Proving the ground-state spin of a seven-site cluster with 13 bonds as a hopping varies

The seven sites have one orbital each, and the 13 bonds are 1–2–3–4–5–6, 1–4, 1–5, 1–6, 1–7, 2–5, 3–6, 3–7 and 5–7. The Hamiltonian is H = −t Σ hᵢⱼ + U Σ nᵢ↑nᵢ↓ + V Σ (nᵢ − 1)(nⱼ − 1), where hᵢⱼ = Σσ (c†ᵢσ cⱼσ + h.c.) hops along a bond. Here t = −1, U = 4 and V = 1 on the bonds, so energies are in units of |t|.

Let H(λ) be this Hamiltonian with the hopping on 2–3 multiplied by λ. E(S) is the finite model's lowest energy with seven electrons and total spin S. Which spin is lowest at each point of 0.6 ≤ λ ≤ 2.4?

Lower bounds are rounded down, intervals where the spin is proved are rounded inwards, and those that contain a crossing outwards. Percentages come from the printed intervals.

Values on a grid prove nothing in between, but each E is a minimum of functions linear in λ, and so is concave. It therefore lies above the chord through any two lower bounds, between their points, and below the straight line ⟨H(λ)⟩ of any one trial state, whose slope is that state's hopping energy on the scaled bonds per unit λ. The lower bounds below come from verified Cholesky factorizations (the numbers of multiplets are 784 for S = 1/2 and 392 for S = 3/2; 2.4 s in all), and the lines from the lowest state at each point, rounded upwards.

λ | E(1/2) ≥ | line above E(1/2) | E(3/2) ≥ | line above E(3/2) | other spins ≥
0.6 | −4.7513 | −4.8097 + 0.0976λ | −4.6665 | −4.5484 − 0.1966λ | −4.2429
0.9 | −4.7851 | −4.4769 − 0.3423λ | −4.7811 | −4.2381 − 0.6033λ | −4.3777
0.92 | −4.7923 | −4.4458 − 0.3765λ | −4.7935 | −4.2074 − 0.637λ | −4.3876
1 | −4.8281 | −4.3074 − 0.5206λ | −4.8500 | −4.0757 − 0.7741λ | −4.4285
1.2 | −4.9713 | −3.8735 − 0.9147λ | −5.0372 | −3.7355 − 1.0846λ | −4.5405
1.5 | −5.3464 | −2.9849 − 1.5742λ | −5.4110 | −3.3499 − 1.3739λ | −4.7377
1.8 | −5.8376 | −2.7973 − 1.6889λ | −5.8477 | −3.107 − 1.5225λ | −4.9751
1.9 | −6.0078 | −2.7487 − 1.7152λ | −6.0017 | −3.0442 − 1.5565λ | −5.0639
2.4 | −6.8898 | −2.5615 − 1.8034λ | −6.8118 | −2.7969 − 1.6728λ | −5.5834

The lines above E(1/2) from λ = 1.9 and 2.4 meet at λ ≈ 2.12245, at a height of −6.3891. The nearest rival chord, under E(3/2), is at −6.3621 there and clears both ends too, so S = 1/2 on that whole interval. Between λ = 1.9 and 1.8, the chord under E(3/2) minus the line −2.7487 − 1.7152λ above E(1/2) goes from 0.00588 to −0.01164, which gives S = 1/2 from 1.9 down to 1.867. Between λ = 0.92 and 0.9, the chord under E(1/2) minus the line −4.2074 − 0.637λ above E(3/2) goes from 0.00114 to −0.0044, which gives S = 3/2 from 0.92 down to 0.916. The points were chosen one at a time, each near the middle of a long stretch that was still open. Using every interval's chords and the lines from its two ends, they decide this much:

point added | proved | share of the range left open
0.6 and 2.4 | S = 1/2 on (0.6, 0.66) and (2.28, 2.4) | 90%
1.5 | S = 1/2 on (0.6, 0.69) and (2.09, 2.4); S = 3/2 on (1.41, 1.68) | 63%
1 | S = 1/2 on (0.6, 0.75) and (2.09, 2.4); S = 3/2 on (0.97, 1.08) and (1.31, 1.68) | 48%
1.8 | S = 1/2 on (0.6, 0.75) and (1.93, 2.4); S = 3/2 on (0.97, 1.08) and (1.31, 1.84) | 30%
1.2 | S = 1/2 on (0.6, 0.75) and (1.93, 2.4); S = 3/2 on (0.97, 1.84) | 17%
0.9 | S = 1/2 on (0.6, 0.91) and (1.93, 2.4); S = 3/2 on (0.93, 1.84) | 6.1%
1.9 | S = 1/2 on (0.6, 0.911) and (1.867, 2.4); S = 3/2 on (0.924, 1.857) | 1.3%
0.92 | S = 1/2 on (0.6, 0.914) and (1.867, 2.4); S = 3/2 on (0.916, 1.857) | 0.67%

The doublet and the quartet cross somewhere in 0.914 ≤ λ ≤ 0.916. At λ = 0.92 their lines' slopes are −0.3765 and −0.637, so raising λ favours the quartet. The quartet and the doublet cross somewhere in 1.857 ≤ λ ≤ 1.867. At λ = 1.9 their lines' slopes are −1.5565 and −1.7152, so raising λ favours the doublet.